Moment hierarchy for the transverse-field Ising ferromagnet on a bond-depleted simple cubic lattice, J = (−0.6, −1, −1), h = 3

Spins 1/2 with Pauli matrices X, Y, Z sit on an infinite simple cubic lattice with 1/9 of its bonds removed. Its 3D cell has three sites (A1, A2, B), and A1(1,0,0) is A1 shifted by (1,0,0) cells. Each cell's eight bonds form three symmetry classes:
class 1, J₁ = −0.6: A1–A1(1,0,0), A2–A2(1,0,0) (making chains)
class 2, J₂ = −1: A1–B, A1–B(0,−1,0), A2–B(0,0,1), A2–B(0,1,1) (making one-dimensional strands)
class 3, J₃ = −1: A1–A2, A1–A2(0,−1,0) (making chains)
H = Σ J ZᵢZⱼ − h Σ Xᵢ counts each bond once, with h = 3. Bound the ground-state energy per site, e.

Bounds and proved ranges are rounded outwards (lower ends down, upper ends up), and a tiny safety margin can shift even round values. Gaps and percentages come from the printed numbers.

Let z₁, z₂, z₃ be the means of ⟨ZZ⟩ over each class and x(A), x(B) those of ⟨X⟩ over each letter's sites. Then e = −0.4 z₁ − (4/3)z₂ − (2/3)z₃ − 2x(A) − x(B). A site's X term anticommutes with its half of its bonds, of norm 2.6 at an A site and 2 at a B site. Their squares add, so e ≥ −(2/3)√(3² + 2.6²) − (1/3)√(3² + 2²) ≥ −3.8485.

Any state bounds e from above. These repeat a unit along the given cell vectors, perhaps with commuting or disjoint gates on top, so that interval arithmetic can evaluate them on the infinite lattice.
optimized unit | repeated by | e ≤
three unentangled spins | (1,0,0) (0,1,0) (0,0,1) | −3.3447
three spins with 8 commuting gates exp(−iθSᶻSᶻ), one a bond, in local axes | (1,0,0) (0,1,0) (0,0,1) | −3.3668
one 15-site cluster | (1,2,0) (1,0,1) (1,−1,−1) | −3.3596
one 15-site cluster joined by three 4-site gates | (1,2,0) (1,0,1) (1,−1,−1) | −3.3657

The matrix ⟨P†Q⟩ over any list of operators is positive semidefinite in every state. A ground state averaged over symmetries keeps its energy, so entries can be equated under translations and 8 point operations, and many vanish or coincide by spin symmetries and time reversal. Optimizing over the remaining entries, or moments, is a semidefinite program, whose dual certificate is verified in interval arithmetic. Lists are centred on A1 and B, with 1 included, and reach is the sum of an operator's sites' distances from the centre, in bonds. For example, with A1, A1(1,0,0), B, A2 as sites 0 to 3, the matrix's real part includes
P \ Q | Z₀ | Z₁ | Z₂ | Z₃ | iY₀
Z₀ | 1 | z₁ | z₂ | z₃ | x(A)
Z₁ | z₁ | 1 | ⟨Z₁Z₂⟩ | ⟨Z₁Z₃⟩ | 0
Z₂ | z₂ | ⟨Z₁Z₂⟩ | 1 | ⟨Z₂Z₃⟩ | 0
Z₃ | z₃ | ⟨Z₁Z₃⟩ | ⟨Z₂Z₃⟩ | 1 | 0
iY₀ | x(A) | 0 | 0 | 0 | 1

rung | operators added (how many at each centre) | moments | e ≥ | relative gap to −3.3668 | uncertified z₁, z₂, z₃, x(A), x(B) | seconds
1 | X, Y, Z to reach 1 (21+15); H's own bond strings to reach 1 (6+4) | 52 | −3.4958 | 3.8% | 0.57, 0.57, 0.59, 0.69, 0.74 | <0.1
2 | X, Y, Z to reach 2 (75+63); H's own bond strings to reach 5 (100+96) | 771 | −3.4193 | 1.6% | 0.59, 0.57, 0.61, 0.65, 0.72 | 0.8
3 | other Pauli strings on bonds to reach 1 (48+32) | 1357 | −3.3937 | 0.80% | 0.58, 0.55, 0.60, 0.65, 0.72 | 2
4 | X, Y, Z to reach 4 (387+375) | 3347 | −3.3808 | 0.42% | 0.59, 0.56, 0.60, 0.64, 0.72 | 24

Starting from rung 3's −3.3937, each group of operators is either dropped or extended by one shell, and the extensions' gains were used to choose rung 4:
operators | e ≥ if dropped | next reach (how many) | moments | e ≥ if extended
X, Y, Z | −3.4513 | 3 (189+177) | 2128 | −3.3838
H's own bond strings | −3.3940 | 7 (236+224) | 2476 | −3.3936
other Pauli strings on bonds | −3.4193 | not run | – | –
Dropping X, Y, Z costs most, 0.0576 or 214% of that rung's gap. Of the extensions that were run, that of X, Y, Z gains most, 0.0099 or 37% of that rung's gap.

Rung 4 raises the −3.8485 found by hand to −3.3808, with a separate certificate that isn't printed. So −3.3808 ≤ e ≤ −3.3668, which is 0.0221 to 0.0361 below the unentangled state's −3.3447. Quantum Monte Carlo on 960 sites at temperature 1/10 gives an uncertified −3.3689 ± 0.0008. Minimizing and maximizing a mean under rung 3 and e ≤ −3.3668 bounds it too.
symmetry-averaged mean | rung 4, uncertified | best trial state | proved range
z₁ | 0.587 | 0.604 | 0.387 to 0.733
z₂ | 0.558 | 0.563 | 0.393 to 0.688
z₃ | 0.604 | 0.613 | not run
x(A) | 0.642 | 0.629 | not run
x(B) | 0.716 | 0.708 | 0.572 to 0.851
ZZ on A1–A1(0,1,0) (2 steps) | 0.583 | not run | 0.374 to 0.737
ZZ on A1–A2(1,0,0) (2 steps) | 0.575 | not run | 0.366 to 0.731
ZZ on A1–A1(1,1,0) (3 steps) | 0.570 | not run | 0.342 to 0.739
ZZ on A1–B(1,0,1) (3 steps) | 0.516 | not run | not run
ZZ on A1–A1(1,0,1) (4 steps) | 0.567 | not run | not run

At other values of h, rung 3 and a state with commuting gates, its repeating unit and angles chosen afresh for each row, give these bounds, beside some of the rung's uncertified means:
h | e ≥ | e ≤ | relative gap | x(A) | x(B) | ZZ on A1–A1(0,1,0)
0 | −2.4001 | −2.3999 | 0.0083% | 0.00 | 0.00 | 1.00
1 | −2.5066 | −2.5059 | 0.028% | 0.20 | 0.25 | 0.96
2 | −2.8349 | −2.8259 | 0.32% | 0.42 | 0.50 | 0.83
4 | −4.1843 | −4.1429 | 1.0% | 0.88 | 0.91 | 0.22
5 | −5.1247 | −5.1089 | 0.31% | 0.96 | 0.97 | 0.07
7 | −7.0832 | −7.0788 | 0.062% | 0.99 | 0.99 | 0.02